A two-dimensional donor in a lens-shaped cavity and an electric field

Hard parabolas keep an electron to r + z < 2 and r − z < 4, with H = −½∇² − 1/r + z, in effective atomic units. Enclose E, the lowest level that is odd in y, in the continuum (y, z) plane.

Bounds are rounded outwards (lower ones down, upper ones up), as are the least and greatest ratios before they are added. Gaps come from the printed numbers.

The cavity runs from z = −2 to 1, so the free atom gives E ≥ −2/9 − 2.

With ξ = r + z, η = r − z and ψ = y f(ξ)g(η), r(H − ε)ψ/ψ = α(ξ) + β(η) − 1, where
  αf = −ξf″ − 1.5f′ + (0.25ξ² − ½εξ)f,
  βg = −ηg″ − 1.5g′ + (−0.25η² − ½εη)g.
For positive f and g that vanish at the wall, min α + min β ≥ 1 proves E ≥ ε, and max α + max β ≤ 1 proves E ≤ ε, since (H − ε)ψ/ψ then has one sign (Barta). Put ξ = 2t in f and η = 4t in g, with derivatives in t from now on. When a quotient's numerator and denominator are expanded in t^j(1 − t)^(n − j), it is a weighted mean of the ratios of their coefficients.

At ε = 0.2:
  αf = −½t f″ − 0.75f′ − (0.2t − t²)f, and a finite α needs f″(1) = −(3/2)f′(1),
  f = (1 − t)(17 − 12t + 3t²) = 17 − 29t + 15t² − 3t³,
  α = (21.75 − 19.15t + 19.4t² − 12.6t³ + 3t⁴)/(17 − 12t + 3t²),
  with ratios 21.75/17 ≈ 1.279, 67.85/56 ≈ 1.212, 92.45/69 ≈ 1.340, 55.75/38 ≈ 1.467, 12.4/8 ≈ 1.550.
  βg = −0.25t g″ − 0.375g′ − (0.4t + 4t²)g, and a finite β needs g″(1) = −(3/2)g′(1),
  g = (1 − t)(15 + 23t + 16t² − 2t³ − 15t⁴ − 17t⁵ + 12t⁶) = 15 + 8t − 7t² − 18t³ − 13t⁴ − 2t⁵ + 29t⁶ − 12t⁷,
  β = (−3 − 0.25t − 16.2t² + 13.1t³ + 62.05t⁴ − 143.5t⁵ + 66.8t⁶ + 63.2t⁷ − 48t⁸)/(15 + 23t + 16t² − 2t³ − 15t⁴ − 17t⁵ + 12t⁶),
  with ratios −3/15 ≈ −0.200, −24.25/143 ≈ −0.170, −101.95/597 ≈ −0.171, −257.35/1417 ≈ −0.182, −334.2/2070 ≈ −0.161, −265.05/1868 ≈ −0.142, −192.65/994 ≈ −0.194, −42.95/280 ≈ −0.153, −5.8/32 ≈ −0.181.
Since 1.21 − 0.20 > 1, E ≥ 0.2.

At ε = 0.4:
  αf = −½t f″ − 0.75f′ − (0.4t − t²)f,
  f = (1 − t)(26 − 19t + 5t²) = 26 − 45t + 24t² − 5t³,
  α = (33.75 − 36.65t + 33.6t² − 21t³ + 5t⁴)/(26 − 19t + 5t²),
  with ratios 33.75/26 ≈ 1.2981, 98.35/85 ≈ 1.1571, 126.15/104 ≈ 1.2130, 71.25/57 ≈ 1.2500, 14.7/12 ≈ 1.2250.
  βg = −0.25t g″ − 0.375g′ − (0.8t + 4t²)g,
  g = (1 − t)(3 + 7t + 2t² + 4t³ − 8t⁴ − 3t⁵ + 3t⁶) = 3 + 4t − 5t² + 2t³ − 12t⁴ + 5t⁵ + 6t⁶ − 3t⁷,
  β = (−1.5 + 2.35t − 18.1t² + 23.9t³ + 7.925t⁴ − 48.975t⁵ + 34.4t⁶ + 9.6t⁷ − 12t⁸)/(3 + 7t + 2t² + 4t³ − 8t⁴ − 3t⁵ + 3t⁶),
  with ratios −1.5/3 ≈ −0.5000, −9.65/31 ≈ −0.3113, −43.65/135 ≈ −0.3233, −119.35/331 ≈ −0.3606, −166.825/497 ≈ −0.3357, −142.025/458 ≈ −0.3101, −90.125/247 ≈ −0.3649, −21.475/70 ≈ −0.3068, −2.4/8 ≈ −0.3000.
Since 1.299 − 0.300 < 1, E ≤ 0.4.

Polynomials fitted to flatten α and β do better, and are checked exactly. Numerical solutions guide the fits and each ε. The ranges are taken at ε ≈ E, and gaps are relative to the rise 0.528 above the free level. Degree 2 gave no enclosure.
degree | range of α | range of β | lower | upper | relative gap | seconds
3 | 0.063 | 1.9 | −1.2 | 1.1 | 4.4 | 0.2
4 | 0.048 | 0.31 | 0.15 | 0.52 | 0.70 | 0.1
6 | 5.1e-5 | 0.029 | 0.292 | 0.319 | 0.051 | 0.1
8 | 5.2e-6 | 0.0015 | 0.3051 | 0.3065 | 0.0027 | 0.2
11 | 2.1e-9 | 5.1e-6 | 0.3058103 | 0.3058150 | 8.9e-6 | 0.3
15 | 8.0e-15 | 3.7e-10 | 0.30581262793 | 0.30581262827 | 6.4e-10 | 0.2
α and β approach the separation constants 1.260 and −0.260 (uncertified).

Varying the coefficient of z:
coefficient of z | lower | upper
−1 | 1.35533 | 1.35534
0 | 0.91907 | 0.91908
1 | 0.30581 | 0.30582
2 | −0.46637 | −0.46636
E is concave in that coefficient, so at 1 the chords give −0.78 ≤ ⟨z⟩ ≤ −0.61.